Extended Bose–Hubbard model on the three-dimensional Lieb lattice at filling 1/3

Each site of the infinite three-dimensional Lieb lattice (A sites at the corners of cubes and B sites on their edges) holds any number of bosons, n = b†b. An A site (1/4 of all) has 6 neighbours, and a B site has 2 neighbours.
H = −Σ_⟨ij⟩ K_ij + 5 Σ_⟨ij⟩ n_i n_j + Σ u_i, with K_ij = b_i†b_j + h.c. and u = 15n(n − 1).
Bound e, the lowest energy per site at mean density ⟨n⟩ = 1/3.

Bounds and percentage ranges are rounded outwards (lower ends down, upper ends up). Gaps and other percentages come from the printed numbers.

Anderson's bound writes H as a sum of overlapping cluster Hamiltonians h, each at least its lowest level. A chemical potential handles the density: replacing u by v = u + 3.4n shifts e by 17/15. Each h conserves N = Σ n, so small N can be diagonalized (levels at or near the minimum are rounded down, to certified floors). For the tail of large N, h is bounded by a sum of one-site floors, since ±K_ij ≤ n_i + n_j, and n_i n_j ≥ 0.
A bond, from A to B, has h = −K₁₂ + 5n₁n₂ + (1/6)v₁ + ½v₂. On |0, 2⟩, |1, 1⟩, |2, 0⟩ it is [18.4, −√2, 0; −√2, 109/15, −√2; 0, −√2, 92/15]. For N = 0…2 the lowest levels are 0, −0.0161, 5.128. For whole n the floor is 2.5n² − (44/15)n ≥ 0.7n − 17/15 on A and 7.5n² − 6.8n ≥ 0.7n on B, so h ≥ 0.7N − 17/15, which is at least 0.2666 from N = 2 on. So e ≥ −17/15 + 3/2 × (−0.0161) ≥ −1.158.

For the star of bonds around an A site, let h be u − 0.98n at the centre, plus the mean of 3u − 2.94n − 6K + 30n n_centre over its 6 neighbours. For N = 0…4 the lowest levels are 0, −3.1968, −2.722, −2.675, −2.79, and none is below −3.193 from there to N = 7. For whole n the floor is 15n² − 21.98n ≥ 13.6n − 20.58 on the centre and 7.5n² − 8.99n ≥ 13.6n − 15.18 on each of 6 tips, so h ≥ 13.6N − 111.66, which is at least −2.86 from N = 8 on. The stars add up to H with u replaced by u − 0.98n, so e ≥ 49/150 + 1/4 × (−3.1968) ≥ −0.473.

Trial states bound e from above. The best Gutzwiller product of one-site states that was found has probabilities P(0), P(1), … ≈ 0.946, 0.054, <0.001, … with |⟨b⟩| = 0.23 on A, and 0.574, 0.426, <0.001, … with |⟨b⟩| = 0.51 on B. From its unrounded amplitudes, on-site energy 0.0068, neighbours' interaction 0.1734 and hopping −0.3516 give e ≤ −0.171. Products of clusters of 2 and 1 sites, holding 1/6 of the bonds, give −0.190. Those of 4 sites, holding 1/2 of the bonds, give −0.233.

In the table, a cluster's bonds first have equal weights within a class, each with its share of its ends. Then each u, n, K_ij and n_i n_j gets its own weight. The chemical potential is optimized for every entry. Sectors up to the listed N (lower for a row's smaller clusters) are certified one by one, on symmetric states, which hold the lowest level by Perron–Frobenius. A double star is a bond and every bond that touches it. Gaps from the reweighted bounds to −0.233 are relative to T = 0.457, the size of the hopping energy in the cluster product.
clusters | sites | N ≤ | states in the largest sector | e ≥ (equal) | e ≥ (reweighted) | gap | seconds
bonds | 2 | 24 | 25 | −1.155 | −1.155 | 202% | 0.1
stars | 7, 3 | 8 | 64 | −0.656 | −0.473 | 53% | 0.2
double stars | 8 | 11 | 1615 | −0.528 | −0.450 | 47% | 1

Once averaged over the lattice's symmetries, a state has the same ⟨n⟩, ⟨u⟩ and ⟨K⟩ throughout each class, and reweighting exploits that. The optimum of the equally weighted double stars has these uncertified averages:
part | averages | its best share of the class's u or K
α: 1 B site of degree 2 | ⟨n⟩ = 0.38, ⟨u⟩ = 0.005 | 0.25
β: 1 A site of degree 6 | ⟨n⟩ = 0.33, ⟨u⟩ = 0.013 | 0.95
γ: 5 B sites of degree 1 | ⟨n⟩ = 0.30, ⟨u⟩ = 0.001 | 0.75
δ: 1 A site of degree 1 | ⟨n⟩ = 0.60, ⟨u⟩ = 0.004 | 0.05
1 bond α–β | ⟨K⟩ = 0.20 | 0.21
5 bonds β–γ | ⟨K⟩ = 0.36 | 0.76
1 bond α–δ | ⟨K⟩ = 0.87 | 0.03
After reweighting, ⟨u⟩ = 0.001 on B sites, ⟨u⟩ = 0.001 to 0.005 on A sites and ⟨K⟩ = 0.33 on bonds. Leaving the weights of n, of u or of the bonds unoptimized gives −0.451, −0.450 or −0.489. With all weights free, also making equivalent sites agree on every P(n) up to n = 4 adds nothing visible. Thus −0.450 ≤ e ≤ −0.233, and the Gutzwiller bound is too high by 13% to 62% of T.

With the hopping scaled by s, using reweighted double stars:
s | e ≥ | Gutzwiller e ≤ | its largest |⟨b⟩|
1/4 | −0.106 | −0.010 | 0.50
1/2 | −0.216 | −0.041 | 0.50
3/4 | −0.330 | −0.095 | 0.50
5/4 | −0.578 | −0.271 | 0.51
3/2 | −0.729 (limited by the tail) | −0.396 | 0.52
2 | −1.162 | −0.715 | 0.52
As e is concave in s, the true hopping energy at s = 1 is at least (−1.162 + 0.233)/1 = −0.929 and at most (−0.233 + 0.106)/0.75 < −0.169.